Ternary alloy on the pyrochlore lattice: how to share the energy among clusters

The infinite pyrochlore lattice has sites (0,0,0), (1,1,0), (1,0,1), (0,1,1), repeated with periods (2,2,0), (2,0,2) and (0,2,2), with metric R² = x² + y² + z². Each site holds an atom X, Y or Z. An X or Y has the energy −μ, and a pair of them has V, labelled by its symmetry class and species. Z has no energy.

class | R² | example | pairs per site
1 | 2 | (0,0,0) to (1,1,0) | 3
2 | 6 | (0,0,0) to (2,−1,1) | 6

Bound the ground-state energy per site, E₀, for (V₁_XX, V₁_YY, V₁_XY, V₂_XX, V₂_YY, V₂_XY, μ_X, μ_Y) = (8, 5, −6, 1, 2, 1, 3, 17), (10, 6, 1, −3, 1, 1, 13, 16) and (6, 3, −4, 1, 3, 3, 18, 30).

With θ and P the fractions of sites and of ordered pairs that hold those species, the energy per site is E = 3V₁_XX P₁_XX + 3V₁_YY P₁_YY + 6V₁_XY P₁_XY + 6V₂_XX P₂_XX + 6V₂_YY P₂_YY + 12V₂_XY P₂_XY − μ_X θ_X − μ_Y θ_Y. If a cluster's energy ε averages to E over its symmetry images, then E₀ ≥ min ε. Equal shares divide each coefficient by the number of such terms in the cluster. Optimized shares, from a linear program, move weight between terms that are congruent under the lattice's symmetries. Consistent marginals also allow differences of congruent products that are not in H, which average to zero too. Every bound is checked exactly on all states. The clusters need not be nested, and a site's letter also stands for its value.

sites | cluster | terms in θ_X, θ_Y, P₁_XX, P₁_YY, P₁_XY, P₂_XX, P₂_YY, P₂_XY | states up to symmetry
4 | a (−1,−1,0), b (2,2,0), c (1,0,1), d (0,1,1) | 4, 4, 1, 1, 2, 4, 4, 8 | 36
6 | a (2,1,−1), b (1,2,−1), c (0,0,0), d (2,2,0), e (1,0,1), f (0,1,1) | 6, 6, 6, 6, 12, 6, 6, 12 | 92
7 | a (2,1,−1), b (1,2,−1), c (0,0,0), d (1,1,0), e (2,2,0), f (1,0,1), g (0,1,1) | 7, 7, 12, 12, 24, 6, 6, 12 | 276
8 | a (−1,−1,0), b (0,0,0), c (1,1,0), d (2,2,0), e (2,−1,1), f (1,0,1), g (0,1,1), k (−1,2,1) | 8, 8, 10, 10, 20, 8, 8, 16 | 1035

The 4-site cluster can be checked by hand. The table below lists its states up to symmetry, with their sums of the terms in θ_X, θ_Y, P₁_XX, P₁_YY, P₁_XY, P₂_XX, P₂_YY, P₂_XY, and their energies.
For (8, 5, −6, 1, 2, 1, 3, 17), equal shares for (θ_X, θ_Y, P₁_XX, P₁_YY, P₁_XY, P₂_XX, P₂_YY, P₂_XY) are (−3/4, −17/4, 24, 15, −18, 3/2, 3, 3/2), which gives ε₁ ≥ −23. Adding (9/4)(cˣ + dˣ) − (9/4)(aˣ + bˣ) + (1/4)(cʸ + dʸ) − (1/4)(aʸ + bʸ) (aˣ is 1 if a holds X, and otherwise 0), which averages to 0, gives ε₁′ ≥ −41/2.
For (10, 6, 1, −3, 1, 1, 13, 16), equal shares are (−13/4, −4, 30, 18, 3, −9/2, 3/2, 3/2), which gives ε₂ ≥ −75/4. Adding −(27/4)(cˣ + dˣ) + (27/4)(aˣ + bˣ) − (cʸ + dʸ) + (aʸ + bʸ) − (1/2)(aˣcʸ + aˣdʸ + bˣcʸ + bˣdʸ) + (1/2)(aʸcˣ + aʸdˣ + bʸcˣ + bʸdˣ), which averages to 0, gives ε₂′ ≥ −12.
For (6, 3, −4, 1, 3, 3, 18, 30), equal shares are (−9/2, −15/2, 18, 9, −12, 3/2, 9/2, 9/2), which gives ε₃ ≥ −24. Adding (3/2)(cˣ + dˣ) − (3/2)(aˣ + bˣ) + (3/2)(cʸ + dʸ) − (3/2)(aʸ + bʸ), which averages to 0, gives ε₃′ ≥ −21.

abcd | sums of its terms | 4ε₁ | 2ε₁′ | 4ε₂ | 2ε₂′ | 2ε₃ | 2ε₃′
ZZZZ | 0, 0, 0, 0, 0, 0, 0, 0 | 0 | 0 | 0 | 0 | 0 | 0
ZZZX | 1, 0, 0, 0, 0, 0, 0, 0 | −3 | 3 | −13 | −20 | −9 | −6
ZZZY | 0, 1, 0, 0, 0, 0, 0, 0 | −17 | −8 | −16 | −10 | −15 | −12
ZZXX | 2, 0, 1, 0, 0, 0, 0, 0 | 90 | 54 | 94 | 20 | 18 | 24
ZZXY | 1, 1, 0, 0, 1, 0, 0, 0 | −92 | −41 | −17 | −24 | −48 | −42
ZZYY | 0, 2, 0, 1, 0, 0, 0, 0 | 26 | 14 | 40 | 16 | −12 | −6
ZXZZ | 1, 0, 0, 0, 0, 0, 0, 0 | −3 | −6 | −13 | 7 | −9 | −12
ZXZX | 2, 0, 0, 0, 0, 1, 0, 0 | 0 | 0 | −44 | −22 | −15 | −15
ZXZY | 1, 1, 0, 0, 0, 0, 0, 1 | −14 | −11 | −23 | −1 | −15 | −15
ZXXX | 3, 0, 1, 0, 0, 2, 0, 0 | 99 | 54 | 45 | 9 | 15 | 18
ZXXY | 2, 1, 0, 0, 1, 1, 0, 1 | −83 | −41 | −42 | −24 | −45 | −42
ZXYY | 1, 2, 0, 1, 0, 0, 0, 2 | 35 | 14 | 39 | 27 | −3 | 0
ZYZZ | 0, 1, 0, 0, 0, 0, 0, 0 | −17 | −9 | −16 | −6 | −15 | −18
ZYZX | 1, 1, 0, 0, 0, 0, 0, 1 | −14 | −3 | −23 | −22 | −15 | −15
ZYZY | 0, 2, 0, 0, 0, 0, 1, 0 | −22 | −11 | −26 | −13 | −21 | −21
ZYXX | 2, 1, 1, 0, 0, 0, 0, 2 | 85 | 51 | 90 | 22 | 21 | 24
ZYXY | 1, 2, 0, 0, 1, 0, 1, 1 | −91 | −41 | −21 | −23 | −45 | −42
ZYYY | 0, 3, 0, 1, 0, 0, 2, 0 | 33 | 17 | 36 | 16 | −9 | −6
XXZZ | 2, 0, 0, 0, 0, 0, 0, 0 | −6 | −12 | −26 | 14 | −18 | −24
XXZX | 3, 0, 0, 0, 0, 2, 0, 0 | 3 | −3 | −75 | −24 | −21 | −24
XXZY | 2, 1, 0, 0, 0, 0, 0, 2 | −11 | −14 | −30 | 8 | −15 | −18
XXXX | 4, 0, 1, 0, 0, 4, 0, 0 | 108 | 54 | −4 | −2 | 12 | 12
XXXY | 3, 1, 0, 0, 1, 2, 0, 2 | −74 | −41 | −67 | −24 | −42 | −42
XXYY | 2, 2, 0, 1, 0, 0, 0, 4 | 44 | 14 | 38 | 38 | 6 | 6
XYZZ | 1, 1, 0, 0, 0, 0, 0, 0 | −20 | −15 | −29 | 1 | −24 | −30
XYZX | 2, 1, 0, 0, 0, 1, 0, 1 | −11 | −6 | −54 | −24 | −21 | −24
XYZY | 1, 2, 0, 0, 0, 0, 1, 1 | −19 | −14 | −33 | −4 | −21 | −24
XYXX | 3, 1, 1, 0, 0, 2, 0, 2 | 94 | 51 | 41 | 11 | 18 | 18
XYXY | 2, 2, 0, 0, 1, 1, 1, 2 | −82 | −41 | −46 | −23 | −42 | −42
XYYY | 1, 3, 0, 1, 0, 0, 2, 2 | 42 | 17 | 35 | 27 | 0 | 0
YYZZ | 0, 2, 0, 0, 0, 0, 0, 0 | −34 | −18 | −32 | −12 | −30 | −36
YYZX | 1, 2, 0, 0, 0, 0, 0, 2 | −25 | −9 | −33 | −24 | −21 | −24
YYZY | 0, 3, 0, 0, 0, 0, 2, 0 | −27 | −14 | −36 | −16 | −27 | −30
YYXX | 2, 2, 1, 0, 0, 0, 0, 4 | 80 | 48 | 86 | 24 | 24 | 24
YYXY | 1, 3, 0, 0, 1, 0, 2, 2 | −90 | −41 | −25 | −22 | −42 | −42
YYYY | 0, 4, 0, 1, 0, 0, 4, 0 | 40 | 20 | 32 | 16 | −6 | −6

For (8, 5, −6, 1, 2, 1, 3, 17), take species X at (0,1,1); species Z at (1,0,1); otherwise species Y, with periods (2,2,0), (2,0,2), (0,2,2) (4-site cell). Its moments (θ_X, θ_Y, P₁_XX, P₁_YY, P₁_XY, P₂_XX, P₂_YY, P₂_XY) are (1/4, 1/2, 0, 1/6, 1/6, 0, 1/6, 1/6), so E₀ ≤ −35/4. The table gives a lowest state of each cluster under equal shares, and its lower bounds. Gaps, in brackets, are relative to the ordering energy (a uniformly random configuration’s energy minus this one’s), −3 + 35/4 = 23/4. An entry “same” repeats the bound to its left.

sites | lowest state | equal | optimized | marginals
4 | ZZXY | −23 (248%) | −41/2 (204%) | same
6 | XYYYYX | −34/3 (45%) | same | same
7 | ZXYYYXZ | −135/14 (16%) | −35/4 | same
8 | XYXYXYXY | −13 (74%) | −114/13 (0.33%) | −35/4

So E₀ = −35/4. On 4 sites equal shares pick ZZXY, which, averaged over the cluster's symmetries, gives ⟨aˣ⟩ = 0 but ⟨cˣ⟩ = 1/2, although these are congruent. On 8 sites optimized shares still allow ZZXZYYYY (4/13), ZYZXXYXY (4/13), ZYZYXYXY (4/13) and YZZYYZZY (1/13), which give ⟨aˣcʸ⟩ = 1/13 but ⟨aʸcˣ⟩ = 0.

For (10, 6, 1, −3, 1, 1, 13, 16), take species Y where 2x + y ≡ 0 mod 4; species Z for 1; otherwise species X (8-site cell). Its moments are (1/2, 1/4, 1/6, 0, 1/6, 1/3, 1/12, 1/12), so E₀ ≤ −9. Gaps, in brackets, are relative to the ordering energy, −11/3 + 9 = 16/3. Consistent marginals gain nothing over optimized shares on these clusters.

sites | lowest state | equal | optimized
4 | XXZX | −75/4 (183%) | −12 (56%)
6 | ZXXYYZ | −32/3 (31%) | same
7 | XXXYXXX | −209/14 (111%) | −37/4 (4.7%)
8 | XZZXYXXY | −159/10 (129%) | −37/4 (4.7%)

So −37/4 ≤ E₀ ≤ −9.

For (6, 3, −4, 1, 3, 3, 18, 30), take species X where 5x + 3y + z ≡ 0 mod 12; species Z for 2, 6, 10; otherwise species Y (12-site cell). Its moments are (1/4, 1/2, 0, 1/6, 1/6, 1/9, 5/18, 1/18), so E₀ ≤ −43/3. Gaps, in brackets, are relative to the ordering energy, −9 + 43/3 = 16/3. Consistent marginals gain nothing over optimized shares on these clusters.

sites | lowest state | equal | optimized
4 | ZZXY | −24 (181%) | −21 (125%)
6 | ZXXYYZ | −16 (31%) | same
7 | ZZYYXXX | −477/28 (51%) | −74/5 (8.8%)
8 | XYYXYXXY | −189/10 (86%) | −74/5 (8.8%)

So −74/5 ≤ E₀ ≤ −43/3. On 4 sites equal shares pick ZZXY, which gives ⟨aʸ⟩ = 0 but ⟨cʸ⟩ = 1/2.

The linear programs for the two largest clusters took 0.1 s on 7 sites and 0.4 s on 8 sites.